Weighted cluster bounds for the t–J model on the square lattice at n = 3/4

Spin-½ electrons move on an infinite two-dimensional lattice, and the operators c are projected so that no site is doubly occupied. The bond vectors, in the lattice basis, are (1,0), (0,1). Each site has four bonds.

  H = Σ_bonds [−t T_ij + J(S_i·S_j − (1/4) n_i n_j)],

with T_ij = Σ_σ (c†_iσ c_jσ + h.c.), n_i = n_i↑ + n_i↓ and S_i the spin at i. Here t = 1 and J = 0.2. There are n = 3/4 electrons per site, and e is the ground-state energy per site. How well do clusters of 2 to 10 sites bound e from below?

Bounds are rounded outwards (lower ones down, upper ones up), and a tiny safety margin can shift even round values. Unless stated otherwise, gaps and percentages come from the printed numbers.

Single bonds. First write H as a sum of two-site operators h.
  2 per cell: h = −T_12 + 0.2 S_1·S_2 − 0.05 n_1 n_2. With N = 0 to 2 electrons the lowest levels are 0, −1 and −0.2.
A bond holds N = 3/2 on average, and the cheapest mixture has N = 1 and 2, with weights 1/2 and 1/2, so e ≥ 2 × [1/2 × (−1) + 1/2 × (−0.2)] = −1.2000.

Upper bounds come from trial states. Uncorrelated sites, filled at random, have energy −0.05625. A Fermi sea with one fixed spin direction on each site (a net spin of 0.38 per site) gives e ≤ −0.6563. Separate strips holding 7/8 of the bonds, in matrix-product states of bond dimension 120, give e ≤ −0.6917. A gap is the distance from a lower bound to −0.6917, relative to the energy −0.05625 + 0.6917 ≈ 0.6355 gained over the uncorrelated sites.

Anderson's clusters. Averaging a ground state over the lattice's symmetries keeps its energy and gives equivalent terms equal means. So if a cluster operator h has the same total coefficient, for each type of term, as one cell of H − μ Σ n_i, then e − 0.75μ = ⟨h⟩, which is at least the lowest level λ of h over all sectors of particle number and Sᶻ. Each bound has its own best μ, and a cluster's means refer to a mixture of the lowest states of h with the right density. The table gives the lower bound on e when each total is shared equally, and when the shares are optimized. Sites are named by position, so 10 is the site at (1,0).
row | sites | shape | bonds | largest sector | equal weights | optimized | gap | seconds
(a) | 00 01 10 | path | 2 | 6 | −1.2134 | −1.1751 | 76% | <0.1
(b) | 00 01 10 11 | 4-ring | 4 | 12 | −1.0001 | −1.0001 | 49% | <0.1
(c) | 00 01 02 11 | star | 3 | 12 | −1.2255 | −1.1050 | 65% | <0.1
(d) | 00 01 02 10 11 | 4-ring, one dangling site | 5 | 30 | −1.0108 | −0.9509 | 41% | 0.1
(e) | 01 10 11 12 21 | star | 4 | 30 | −1.1026 | −0.9990 | 48% | <0.1
(f) | 00 01 02 10 11 12 | two 4-rings | 7 | 90 | −0.9301 | −0.9112 | 35% | 0.1
(g) | 01 02 10 11 12 21 | 4-ring, two dangling sites | 6 | 90 | −1.0243 | −0.9309 | 38% | 0.1
(h) | 00 01 02 10 11 12 21 | two 4-rings, one dangling site | 8 | 210 | −0.9655 | −0.8994 | 33% | 0.6
(i) | 00 01 02 10 11 12 20 21 | three 4-rings | 10 | 560 | −0.9294 | −0.8792 | 30% | 1
(j) | 01 02 10 11 12 13 21 22 | two 4-rings, two dangling sites | 9 | 560 | −0.9990 | −0.8910 | 31% | 0.6
(k) | 00 01 02 10 11 12 20 21 22 | four 4-rings | 12 | 1680 | −0.8930 | −0.8580 | 26% | 1
(l) | 01 02 03 10 11 12 13 21 22 | three 4-rings, one dangling site | 11 | 1680 | −0.9373 | −0.8688 | 28% | 6
(m) | 01 02 03 10 11 12 13 21 22 23 | four 4-rings, one dangling site | 13 | 4200 | −0.9117 | −0.8528 | 25% | 11
(n) | 01 02 10 11 12 13 20 21 22 31 | three 4-rings, two dangling sites | 12 | 4200 | −0.9487 | −0.8618 | 27% | 10
With equal weights (c), (d), (e), (g), (h), (j), (l), (m) and (n) each lose to some smaller cluster. Optimized, (i) with 8 sites beats every equal-weight row.

Number the sites as listed, from 1. Row (a) has bonds 12 13. Its optimized weights, at μ = 3.5, round to
  h = −2(T_12 + T_13)/2 + 0.4(S_1·S_2 + S_1·S_3)/2 − 0.1(n_1 n_2 + n_1 n_3)/2 − 1.7 n_1 − 1.8(n_2 + n_3)/2.
With 0, 1, 2, … electrons the lowest levels are about 0.00, −2.77, −3.800, −3.800. The proved minimum gives e ≥ −3.8001 + 3.5 × 0.75 = −1.1751.

Row (d) has bonds 12 14 23 25 45. Its optimized weights, at μ = 2.13, round to
  h = −1.01(T_12 + T_25)/2 − 0.86(T_14 + T_45)/2 − 0.13 T_23 + 0.25(S_1·S_2 + S_2·S_5)/2 + 0.16(S_1·S_4 + S_4·S_5)/2 − 0.01 S_2·S_3 − 0.19(n_1 n_2 + n_2 n_5)/2 − 0.1(n_1 n_4 + n_4 n_5)/2 + 0.19 n_2 n_3 − 0.81(n_1 + n_5)/2 − 0.7 n_2 − 0.19 n_3 − 0.43 n_4.
The levels are about 0.00, −1.45, −2.40, −2.549, −2.549, −2.44. The proved minimum gives e ≥ −2.5495 + 2.13 × 0.75 = −0.9520. A separate certificate, not shown, has less rounded coefficients, and its own minimum over all particle numbers gives −0.9509.

Row (f) has bonds 12 14 23 25 36 45 56. Its optimized weights, at μ = 2.25, round to
  h = −1.11(T_12 + T_23 + T_45 + T_56)/4 − 0.48(T_14 + T_36)/2 − 0.41 T_25 + 0.23(S_1·S_2 + S_2·S_3 + S_4·S_5 + S_5·S_6)/4 + 0.12(S_1·S_4 + S_3·S_6)/2 + 0.05 S_2·S_5 − 0.14(n_1 n_2 + n_2 n_3 + n_4 n_5 + n_5 n_6)/4 − 0.07(n_1 n_4 + n_3 n_6)/2 + 0.11 n_2 n_5 − 0.95(n_1 + n_3 + n_4 + n_6)/4 − 1.3(n_2 + n_5)/2.
The levels are about 0.00, −1.26, −2.01, −2.41, −2.599, −2.600, −2.53. The proved minimum gives e ≥ −2.5997 + 2.25 × 0.75 = −0.9122. A separate certificate with less rounded coefficients gives −0.9112.

Row (k) has bonds 12 14 23 25 36 45 47 56 58 69 78 89. In its certificate, at μ = 2.03, h is the sum over rows of the coefficient times the average of the operators.
operators | equal share | mean at equal shares (uncertified) | optimized coefficient, rounded
T_ij, total −2:
  T_12, T_14, T_23, T_36, T_47, T_69, T_78, T_89 | 2/3 | 0.41 | −0.97
  T_25, T_45, T_56, T_58 | 1/3 | 0.37 | −1.03
S_i·S_j, total 0.4:
  S_1·S_2, S_1·S_4, S_2·S_3, S_3·S_6, S_4·S_7, S_6·S_9, S_7·S_8, S_8·S_9 | 2/3 | −0.18 | 0.14
  S_2·S_5, S_4·S_5, S_5·S_6, S_5·S_8 | 1/3 | −0.04 | 0.26
n_i n_j, total −0.1:
  n_1 n_2, n_1 n_4, n_2 n_3, n_3 n_6, n_4 n_7, n_6 n_9, n_7 n_8, n_8 n_9 | 2/3 | 0.53 | −0.08
  n_2 n_5, n_4 n_5, n_5 n_6, n_5 n_8 | 1/3 | 0.48 | −0.02
n_i, total −2.03:
  n_1, n_3, n_7, n_9 | 4/9 | 0.79 | −0.46
  n_2, n_4, n_6, n_8 | 4/9 | 0.72 | −1
  n_5 | 1/9 | 0.71 | −0.57
The levels are about 0.00, −0.97, −1.51, −1.82, −2.11, −2.27, −2.380, −2.381, −2.367, −2.28. The proved minimum gives e ≥ −2.3806 + 2.03 × 0.75 = −0.8581. A separate certificate with less rounded coefficients gives −0.8580. Equal weights let ⟨S_2·S_5⟩ exceed ⟨S_1·S_2⟩ by 0.14, and the optimum brings both to about −0.09.

Reweighting (k) gains 0.0350, or 17% of its gap at equal weights. By the unrounded bounds of separate runs, reweighting only S_i·S_j gives 36% of that gain, only n_i gives 19%, only n_i n_j gives 4% and only T_ij gives 2%. Reweighting all but S_i·S_j gives 75%, all but n_i gives 88%, all but n_i n_j gives over 99% and all but T_ij gives 71%.

The gap 0.1663 of (k) splits among the terms of H by the difference of their uncertified means:
term | coefficient per site | mean in the bound | in the best trial state | part of the gap
T_ij | −2 | 0.384 | 0.300 | 0.168
S_i·S_j | 0.4 | −0.095 | −0.097 | −0.001
n_i n_j | −0.1 | 0.529 | 0.539 | −0.001

Result: −0.8528 ≤ e ≤ −0.6917, a gap of 25%. The lower bound comes from row (m), by a separate certificate that is not shown. The best mean-field energy found, −0.6563, is too high by 0.0354 to 0.1965.